Two-sided bounds on the ionization energies of HNSe

HNSe lies in the yz plane, with z pointing from N to Se and H on the +y side. It has N–H = 1.03 Å, N–Se = 1.72 Å and ∠HNSe = 108°. Ĥ is the Coulomb Hamiltonian of 12 electrons (30 more are frozen) in 9 orbitals: 12a′² 13a′² 14a′² 15a′² 5a″² 16a′² of Hartree–Fock (RHF) in cc-pVDZ, and the 3 virtual combinations closest to the STO-3G space. Its rounded integrals define a finite-basis problem, not the continuum one. Energies are in eV, with totals counted from E(RHF) = −2454.755 Eh. The Fock levels are 12a′ −32.00 (62% on N), 13a′ −22.68 (60% on Se), 14a′ −16.58 (56% on N), 15a′ −13.63 (61% on N), 5a″ −11.68 (52% on Se), 16a′ −9.07 (86% on Se), 6a″ 1.73 (52% on N), 17a′ 9.52 (58% on Se) and 18a′ 15.28 (57% on H). Percentages are uncertified weights of orbitals on atoms and, below, of vectors in excitations i → a of the RHF determinant (only the largest are listed).

ψ is the lowest of 1316 ¹A′ states (in Cs). Bound the vertical ionization energies I₁ ≤ I₂ ≤ …, counted within each symmetry, to ²A′ and ²A″ states of HNSe⁺ in the same orbitals, with trial spaces of up to n + 1 holes and n particles (1h, 2h1p, …) and sharp floors under higher levels. Bounds are rounded outwards. Widths are taken from the printed bounds; other table entries, intermediate steps and diagnostics use unrounded values.

As exceptions, the intervals for I + ε and comparisons between bounds come from the printed numbers. In the tables, the Ritz value θ₁ is an upper bound, and so is rounded up.

A converged Temple bound fixes ψ's energy at −3.0376. Counted from there, Ritz values θ_j are upper bounds on I_j. Let W be the Gram matrix of their residuals, with W₁₁ = σ₁². Let β_m be level m + 1, rounded down after an untimed diagonalization and proved by a Cholesky factorization, so that I_(m+1) ≥ β_m. If θ_m < β_m, the eigenvalues of the m×m matrix θ_j δ_jk − W_jk/√((β_m − θ_j)(β_m − θ_k)) are lower bounds on I₁ to I_m (Lehmann; Temple for m = 1).

²A′ has 3080 states, beginning with 87% 16a′ hole, 53% 15a′ hole, 73% 5a″ 16a′ → 6a″ and 55% 14a′ hole, and β₁ = 11.63, β₂ = 12.83 and β₃ = 15.02. The bare 16a′ hole has θ = 9.073 + 3.038, and 16% of its variance is from 2h1p terms; its largest part is 14% 15a′ 5a″ 16a′ → 6a″ 17a′. At 4h3p, θ₁ = 8.581, θ₂ = 11.702, W₁₁ = 8.842, W₂₂ = 4.478 and |W₁₂| = 2.113. Temple gives I₁ ≥ 8.581 − 8.842/(11.63 − 8.581) ≈ 5.68. For m = 2 the diagonal is 8.581 − 8.842/4.249 = 6.50 and 11.702 − 4.478/1.128 = 7.73, and the coupling 2.113/√(4.249×1.128) = 0.965, so I₁ ≥ 5.97 and I₂ ≥ 8.26.
space | size | ms | θ₁ | σ₁ | I₁ ≥ (m = 1) | I₁ ≥ (m = 2) | I₁ ≥ (m = 3) | I₂ without β₁
1h | 5 | 24 | 12.12 | 11.7 | – | – | – | ≤ 16.68
2h1p | 67 | 26 | 10.98 | 9.71 | −134 | – | −140 | [−40.05, 13.59]
3h2p | 422 | 36 | 8.77 | 4.31 | 2.28 | −44.61 | −20.26 | [4.33, 12.29]
4h3p | 1322 | 280 | 8.59 | 2.97 | 5.68 | 5.97 | 7.11 | [10.34, 11.71]
5h4p | 2411 | 2600 | 8.453 | 0.782 | 8.260 | 8.310 | 8.358 | [11.28, 11.66]
6h5p | 2965 | 4800 | 8.449 | 0.404 | 8.396 | 8.410 | 8.423 | [11.623, 11.638]
At 6h5p, m = 3 is 2.0 times as tight as Temple. At 3h2p, m = 2 is 8.2 times looser than Temple.

²A″ has 2968 states, beginning with 73% 16a′² → 6a″, 88% 5a″ hole, 78% 15a′ 16a′ → 6a″ and 56% 15a′ 16a′ → 6a″, and β₁ = 12.09, β₂ = 13.29 and β₃ = 14.14. The bare 5a″ hole has θ = 11.677 + 3.038, and 20% of its variance is from 2h1p terms; its largest part is 9.5% 15a′ 5a″² → 6a″ 17a′. At 4h3p, Temple gives I₁ ≥ 10.430 − 2.868²/(12.09 − 10.430) ≈ 5.47.
space | size | ms | θ₁ | σ₁ | I₁ ≥ (m = 1) | I₁ ≥ (m = 2) | I₁ ≥ (m = 3) | I₂ without β₁
1h | 1 | 8 | 14.72 | 10.0 | – | – | – | –
2h1p | 47 | 25 | 12.84 | 9.75 | – | – | – | ≤ 13.93
3h2p | 382 | 35 | 11.52 | 7.41 | −84.45 | −20.05 | – | [1.85, 12.28]
4h3p | 1282 | 270 | 10.43 | 2.87 | 5.47 | 7.51 | 4.11 | [8.94, 12.15]
5h4p | 2335 | 2500 | 10.33 | 1.26 | 9.41 | 9.78 | 9.89 | [11.85, 12.10]
6h5p | 2873 | 4800 | 10.304 | 0.369 | 10.227 | 10.257 | 10.267 | [12.083, 12.097]
At 5h4p, m = 3 is 2.1 times as tight as Temple.

The best bounds, including those from β, compare with Koopmans' theorem (ε is the Fock level, as rounded) as follows, for the distinct tabulated levels enclosed to within 2 eV:
state | largest part | I | width/I | Koopmans' −ε | I + ε
1 ²A′ | 87% 16a′ hole | [8.423, 8.449] | 0.31% | 9.07 | [−0.647, −0.621]
1 ²A″ | 73% 16a′² → 6a″ | [10.267, 10.304] | 0.36% | – | –
2 ²A′ | 53% 15a′ hole | [11.63, 11.638] | 0.069% | 13.63 | [−2.000, −1.992]
2 ²A″ | 88% 5a″ hole | [12.09, 12.097] | 0.058% | 11.68 | [0.410, 0.417]

So 2 ²A′ lies at least 0.452 eV below 2 ²A″, against Koopmans' order.